A sum of squares for eight Majorana fermions with five couplings

The γᵢ are Hermitian, with γᵢγⱼ + γⱼγᵢ = 2δᵢⱼ, and act on 16 states, of both fermion parities. A string is a Hermitian product such as iγ₁γ₂, and squares to 1. Enclose the lowest eigenvalue E₀ of
  (a) H = −3γ₁γ₃γ₄γ₅ + 4γ₁γ₆γ₇γ₈ + γ₂γ₃γ₄γ₈ − γ₂γ₃γ₅γ₈ + 4γ₄γ₆γ₇γ₈
  (b) H = −4γ₁γ₃γ₄γ₅ − 4γ₁γ₆γ₇γ₈ + 4γ₂γ₃γ₄γ₈ + γ₂γ₃γ₅γ₈ − 4γ₄γ₆γ₇γ₈
  (c) H = 2γ₁γ₃γ₄γ₅ + γ₁γ₆γ₇γ₈ + 2γ₂γ₃γ₄γ₈ + 3γ₂γ₃γ₅γ₈ − 3γ₄γ₆γ₇γ₈

Bounds are rounded outwards (lower ones down, upper ones up). Unless stated otherwise, percentages come from the rounded numbers as printed.

(a) Giving each term its own lowest eigenvalue, E₀ ≥ −13. The aim is to write the energy as a constant plus squares A†A, whose means cannot be negative. Take
  A₁ = 10γ₄γ₆γ₇γ₈ − 7γ₁γ₄ − 9γ₂γ₃γ₆γ₇ − 3γ₁γ₂γ₄γ₈ + 5γ₂γ₃γ₄γ₅γ₆γ₇
    A₁†A₁ = 264 + 140γ₁γ₆γ₇γ₈ + 180γ₂γ₃γ₄γ₈ + 60γ₁γ₂γ₆γ₇ − 100γ₂γ₃γ₅γ₈
  A₂ = 8γ₁γ₃γ₄γ₅ + 6γ₄γ₆γ₇γ₈ − 3γ₁γ₄ + γ₁γ₂γ₄γ₈ − 9γ₁γ₃γ₅γ₆γ₇γ₈ − 5γ₃γ₄γ₅γ₆γ₇γ₈
    A₂†A₂ = 216 − 16γ₂γ₃γ₅γ₈ + 144γ₄γ₆γ₇γ₈ + 116γ₁γ₆γ₇γ₈ − 12γ₁γ₂γ₆γ₇ − 108γ₁γ₃γ₄γ₅
Let W = A₁†A₁ + 5A₂†A₂, and compare it with the energy term by term:
operator | coefficient in W | in 180H
γ₁γ₃γ₄γ₅ | 5·(−108) = −540 | −540
γ₁γ₆γ₇γ₈ | 140 + 5·116 = 720 | 720
γ₂γ₃γ₄γ₈ | 180 | 180
γ₂γ₃γ₅γ₈ | −100 + 5·(−16) = −180 | −180
γ₄γ₆γ₇γ₈ | 5·144 = 720 | 720
γ₁γ₂γ₆γ₇ | 60 + 5·(−12) = 0 | 0
1 | 264 + 5·216 = 1344 | 0
So 180H = W − 1344. As ⟨W⟩ ≥ 0, E₀ ≥ −112/15 ≥ −7.4667.

For an upper bound, start from the uniform mixture with γ₂γ₃γ₄γ₈ = γ₄γ₆γ₇γ₈ = −1. With c = cos θ and s = sin θ, U = exp(iθG/2) has U†PU = cP + i·sPG if P anticommutes with G. Apply U in turn for
  G = iγ₁γ₄, c₁ = 4/5, s₁ = −3/5
  G = iγ₁γ₃γ₅γ₆γ₇γ₈, c₂ = 4/5, s₂ = −3/5
  G = iγ₄γ₅, c₃ = 40/41, s₃ = −9/41
Only products of the fixed strings have nonzero means in the starting state, so ⟨γ₁γ₃γ₄γ₅⟩ = −c₁s₂ = 12/25, ⟨γ₁γ₆γ₇γ₈⟩ = s₁ = −3/5, ⟨γ₂γ₃γ₄γ₈⟩ = −c₁c₃ = −32/41, ⟨γ₂γ₃γ₅γ₈⟩ = −c₁s₃ = 36/205, ⟨γ₄γ₆γ₇γ₈⟩ = −c₁c₂c₃ = −128/205. This gives ⟨H⟩ = −3·(12/25) + 4·(−3/5) − 32/41 − 36/205 + 4·(−128/205) = −7476/1025 ≤ −7.2936.

Hence −7.4667 ≤ E₀ ≤ −7.2936, a gap of 2.4% of the trial energy's depth below the spectrum's mean (at 0). Numerically (uncertified) E₀ ≈ −7.3934, so the upper bound has 58% of the slack. Of the unrounded lower bound's slack in the ground state, in shares rounded to add up, the squares in turn hold 64%, 36%.

(b) Term by term, E₀ ≥ −17. Take
  A₁ = 3γ₂γ₃γ₄γ₈ + 2γ₂γ₃γ₆γ₇ − 2γ₁γ₂γ₅γ₈ − γ₁γ₂γ₃γ₄γ₆γ₇
    A₁†A₁ = 18 − 12γ₄γ₆γ₇γ₈ − 12γ₁γ₃γ₄γ₅ − 6γ₁γ₆γ₇γ₈
  A₂ = 9γ₈ − 8γ₂γ₃γ₄ − 2γ₂γ₃γ₅ + 4γ₁γ₆γ₇
    A₂†A₂ = 165 + 144γ₂γ₃γ₄γ₈ + 36γ₂γ₃γ₅γ₈ − 72γ₁γ₆γ₇γ₈
Let W = 12A₁†A₁ + A₂†A₂:
operator | in W | in 36H
γ₁γ₃γ₄γ₅ | 12·(−12) = −144 | −144
γ₁γ₆γ₇γ₈ | 12·(−6) − 72 = −144 | −144
γ₂γ₃γ₄γ₈ | 144 | 144
γ₂γ₃γ₅γ₈ | 36 | 36
γ₄γ₆γ₇γ₈ | 12·(−12) = −144 | −144
1 | 12·18 + 165 = 381 | 0
So 36H = W − 381. Thus E₀ ≥ −127/12 ≥ −10.5834.

For an upper bound, start from the uniform mixture with γ₁γ₃γ₄γ₅ = 1, γ₂γ₃γ₄γ₈ = −1. Apply U in turn for
  G = iγ₁γ₃γ₅γ₆γ₇γ₈, c₁ = 21/29, s₁ = −20/29
  G = iγ₁γ₂γ₃γ₄γ₆γ₇, c₂ = 12/13, s₂ = −5/13
Then ⟨γ₁γ₃γ₄γ₅⟩ = c₁c₂ = 252/377, ⟨γ₁γ₆γ₇γ₈⟩ = −s₂ = 5/13, ⟨γ₂γ₃γ₄γ₈⟩ = −c₂ = −12/13, ⟨γ₂γ₃γ₅γ₈⟩ = 0, ⟨γ₄γ₆γ₇γ₈⟩ = −s₁c₂ = 240/377. This gives ⟨H⟩ = −4·(252/377) − 4·(5/13) + 4·(−12/13) − 4·(240/377) = −3940/377 ≤ −10.4509.

Hence −10.5834 ≤ E₀ ≤ −10.4509, a gap of 1.3% of the trial energy's depth below the spectrum's mean (at 0). Numerically E₀ ≈ −10.5336, so the upper bound has 62% of the slack. The squares hold 43%, 57%.

(c) Term by term, E₀ ≥ −11. Take
  A₁ = 5 − 3γ₂γ₃γ₆γ₇ + 3γ₁γ₂γ₄γ₈ − 2γ₁γ₂γ₅γ₈
    A₁² = 47 − 30γ₂γ₃γ₆γ₇ + 30γ₁γ₂γ₄γ₈ − 20γ₁γ₂γ₅γ₈
  A₂ = 1 + 6γ₁γ₆γ₇γ₈ − 3γ₁γ₄ − 2γ₁γ₂γ₃γ₄γ₆γ₇ − 3γ₁γ₂γ₃γ₅γ₆γ₇ + 2γ₃γ₄γ₅γ₆γ₇γ₈
    A₂†A₂ = 63 + 12γ₁γ₆γ₇γ₈ − 36γ₄γ₆γ₇γ₈ + 24γ₂γ₃γ₄γ₈ + 36γ₂γ₃γ₅γ₈ + 24γ₁γ₃γ₄γ₅ + 12γ₂γ₃γ₆γ₇ + 8γ₁γ₂γ₅γ₈ − 12γ₁γ₂γ₄γ₈
Let W = 2A₁² + 5A₂†A₂:
operator | in W | in 60H
γ₁γ₃γ₄γ₅ | 5·24 = 120 | 120
γ₁γ₆γ₇γ₈ | 5·12 = 60 | 60
γ₂γ₃γ₄γ₈ | 5·24 = 120 | 120
γ₂γ₃γ₅γ₈ | 5·36 = 180 | 180
γ₄γ₆γ₇γ₈ | 5·(−36) = −180 | −180
γ₂γ₃γ₆γ₇ | 2·(−30) + 5·12 = 0 | 0
γ₁γ₂γ₄γ₈ | 2·30 + 5·(−12) = 0 | 0
γ₁γ₂γ₅γ₈ | 2·(−20) + 5·8 = 0 | 0
1 | 2·47 + 5·63 = 409 | 0
So 60H = W − 409. Thus E₀ ≥ −409/60 ≥ −6.8167.

For an upper bound, start from the uniform mixture with γ₂γ₃γ₄γ₈ = −1, γ₄γ₆γ₇γ₈ = 1. Apply U in turn for
  G = iγ₄γ₅, c₁ = 15/17, s₁ = 8/17
  G = iγ₁γ₃γ₅γ₆γ₇γ₈, c₂ = 12/13, s₂ = −5/13
  G = iγ₁γ₄, c₃ = 40/41, s₃ = 9/41
Then ⟨γ₁γ₃γ₄γ₅⟩ = c₁s₂ = −75/221, ⟨γ₁γ₆γ₇γ₈⟩ = −c₁c₂s₃ = −1620/9061, ⟨γ₂γ₃γ₄γ₈⟩ = −c₁c₃ = −600/697, ⟨γ₂γ₃γ₅γ₈⟩ = −s₁c₂ = −96/221, ⟨γ₄γ₆γ₇γ₈⟩ = c₁c₂c₃ = 7200/9061. This gives ⟨H⟩ = 2·(−75/221) − 1620/9061 + 2·(−600/697) + 3·(−96/221) − 3·(7200/9061) ≤ −6.2661.

Hence −6.8167 ≤ E₀ ≤ −6.2661, a gap of 8.8% of the trial energy's depth below the spectrum's mean (at 0). Numerically E₀ ≈ −6.7647, so the upper bound has 91% of the slack. The squares hold 6%, 94%.